A local energy with a node for a quartic double well

(a) A particle on the line has H = −d²/dx² + V with V = x⁴ − 4x³ − x² (ħ²/2m = 1). E₀ < E₁ < … are its levels. Bound the excited level E₁.
(b) As in (a), with V = 2x⁴ − 4x³ − x².
(c) As in (a), with V = 4x⁴ − 4x³ − x².

Bounds are rounded outwards (lower ones down, upper ones up). Gaps and percentages come from the rounded numbers as printed.

(a) Let ξ = P exp(−∫W dx) have one node. States that vanish at ξ's node form a subspace of codimension one, on which Barta's argument works on each side, so E₁ ≥ inf U with U = Hξ/ξ = V + W′ − W² + (2WP′ − P″)/P. W is chosen to cancel the pole, and primes mean d/dx.

Take P = x − 3 and W = 3x²/5 − 27/5. Then
  2WP′ − P″ = 6x²/5 − 54/5 = (6x/5 + 18/5)(x − 3)
  V + W′ − W² = 16x⁴/25 − 4x³ + 137x²/25 + 6x/5 − 729/25
  U = 16x⁴/25 − 4x³ + 137x²/25 + 12x/5 − 639/25
  U + 26 = 16x⁴/25 − 4x³ + 137x²/25 + 12x/5 + 11/25 = (16/25)(x² − 25x/8 − 5/8)² + (3/100)(x − 5/3)² + 8/75 ≥ 0
so E₁ ≥ −26.

Upper bound. The eigenvalues of H on any two-dimensional subspace, its Ritz values, lie above E₀ and E₁ in turn. Take φ = e^(−2(x − 3)²) and the orthogonal χ = (x − 3)φ. Matrix elements are taken as (g, Hh) = ∫(g′h′ + Vgh). Averaging over the normalized φ², x is Gaussian with mean 3 and variance 1/8, so ⟨x⟩ = 3, ⟨x²⟩ = 73/8, ⟨x³⟩ = 225/8, ⟨x⁴⟩ = 5619/64, ⟨x⁵⟩ = 17757/64 and ⟨x⁶⟩ = 454263/512. Then
  (φ, Hφ) = ⟨x⁴ − 4x³ + 15x² − 96x + 144⟩ = 5619/64 − 225/2 + 1095/8 − 288 + 144 = −2037/64
  (φ, Hχ) = ⟨x⁵ − 7x⁴ + 27x³ − 141x² + 428x − 420⟩ = 17757/64 − 39333/64 + 6075/8 − 10293/8 + 1284 − 420 = −3/8
  (χ, Hχ) = ⟨x⁶ − 10x⁵ + 48x⁴ − 222x³ + 847x² − 1680x + 1225⟩ = 454263/512 − 88785/32 + 16857/4 − 24975/4 + 61831/8 − 5040 + 1225 = −1497/512
  ‖χ‖² = ⟨x² − 6x + 9⟩ = 73/8 − 18 + 9 = 1/8
The Ritz values solve (E + 2037/64)(E + 1497/64) = 9/8, so E₀ ≤ −1767/64 − √((135/32)² + 9/8) < −31.95 and E₁ ≤ −1767/64 + √((135/32)² + 9/8) < −23.25.

So −26.00 ≤ E₁ ≤ −23.25, a gap of 32% of the spacing E₁ − E₀ (8.62). Numerically (uncertified) E₁ ≈ −23.382. On the same scale the lower bound misses it by 30%, and the upper by 1.5%.

(b) Take P = x − 4/3 and W = 2x²/3 − 32/27. Then
  2WP′ − P″ = 4x²/3 − 64/27 = (4x/3 + 16/9)(x − 4/3)
  V + W′ − W² = 14x⁴/9 − 4x³ + 47x²/81 + 4x/3 − 1024/729
  U = 14x⁴/9 − 4x³ + 47x²/81 + 8x/3 + 272/729
  U + 1/3 = 14x⁴/9 − 4x³ + 47x²/81 + 8x/3 + 515/729 = (14/9)(x² − 9x/7 − 2/3)² + 47x²/567 + 11/729 ≥ 0
so E₁ ≥ −1/3 > −0.34.

Upper bound. Take φ = e^(−3(x − 3/4)²/4) and the orthogonal χ = (x − 3/4)φ. Averaging over the normalized φ², x is Gaussian with mean 3/4 and variance 1/3, so ⟨x⟩ = 3/4, ⟨x²⟩ = 43/48, ⟨x³⟩ = 75/64, ⟨x⁴⟩ = 1363/768, ⟨x⁵⟩ = 2963/1024 and ⟨x⁶⟩ = 189041/36864. Then
  (φ, Hφ) = ⟨2x⁴ − 4x³ + 5x²/4 − 27x/8 + 81/64⟩ = 1363/384 − 75/16 + 215/192 − 81/32 + 81/64 = −493/384
  (φ, Hχ) = ⟨2x⁵ − 11x⁴/2 + 17x³/4 − 69x²/16 + 147x/64 + 45/256⟩ = 2963/512 − 14993/1536 + 1275/256 − 989/256 + 441/256 + 45/256 = −23/24
  (χ, Hχ) = ⟨2x⁶ − 7x⁵ + 67x⁴/8 − 15x³/2 + 129x²/32 + 45x/64 + 25/1024⟩ = 189041/18432 − 20741/1024 + 91321/6144 − 1125/128 + 1849/512 + 135/256 + 25/1024 = 275/1152
  ‖χ‖² = ⟨x² − 3x/2 + 9/16⟩ = 43/48 − 9/8 + 9/16 = 1/3
The Ritz values solve (E + 493/384)(E − 275/384) = 529/192, so E₀ ≤ −109/384 − √(1² + 529/192) < −2.22 and E₁ ≤ −109/384 + √(1² + 529/192) < 1.66.

So −0.34 ≤ E₁ ≤ 1.66, a gap of 49% of the spacing E₁ − E₀ (4.06). Numerically (uncertified) E₁ ≈ 1.295. On the same scale the lower bound misses it by 40%, and the upper by 9.0%.

(c) Take P = x − 1/3 and W = 2x − 2/3. Then
  2WP′ − P″ = 4x − 4/3 = 4(x − 1/3)
  V + W′ − W² = 4x⁴ − 4x³ − 5x² + 8x/3 + 14/9
  U = 4x⁴ − 4x³ − 5x² + 8x/3 + 50/9
  U − 233/81 = 4x⁴ − 4x³ − 5x² + 8x/3 + 217/81 = (x − 7/6)²[4(x + 2/3)² + 4/21] + 2x²/63 ≥ 0
so E₁ ≥ 233/81 > 2.87.

Upper bound. Take φ = e^(−7(x − 1/3)²/6) and the orthogonal χ = (x − 1/3)φ. Averaging over the normalized φ², x is Gaussian with mean 1/3 and variance 3/14, so ⟨x⟩ = 1/3, ⟨x²⟩ = 41/126, ⟨x³⟩ = 95/378, ⟨x⁴⟩ = 4651/15876, ⟨x⁵⟩ = 14911/47628 and ⟨x⁶⟩ = 836639/2000376. Then
  (φ, Hφ) = ⟨4x⁴ − 4x³ + 40x²/9 − 98x/27 + 49/81⟩ = 4651/3969 − 190/189 + 820/567 − 98/81 + 49/81 = 4000/3969
  (φ, Hχ) = ⟨4x⁵ − 16x⁴/3 + 52x³/9 − 46x²/9 − 14x/27 + 140/243⟩ = 14911/11907 − 18604/11907 + 2470/1701 − 943/567 − 14/81 + 140/243 = −52/441
  (χ, Hχ) = ⟨4x⁶ − 20x⁵/3 + 68x⁴/9 − 190x³/27 − 31x²/27 + 560x/243 + 400/729⟩ = 836639/500094 − 74555/35721 + 79067/35721 − 9025/5103 − 1271/3402 + 560/729 + 400/729 = 9020/9261
  ‖χ‖² = ⟨x² − 2x/3 + 1/9⟩ = 41/126 − 2/9 + 1/9 = 3/14
The Ritz values solve (E − 4000/3969)(E − 18040/3969) = 5408/83349, so E₀ ≤ 11020/3969 − √((260/147)² + 5408/83349) < 0.99 and E₁ ≤ 11020/3969 + √((260/147)² + 5408/83349) < 4.57.

So 2.87 ≤ E₁ ≤ 4.57, a gap of 48% of the spacing E₁ − E₀ (3.55). Numerically (uncertified) E₁ ≈ 4.414. On the same scale the lower bound misses it by 43%, and the upper by 4.4%.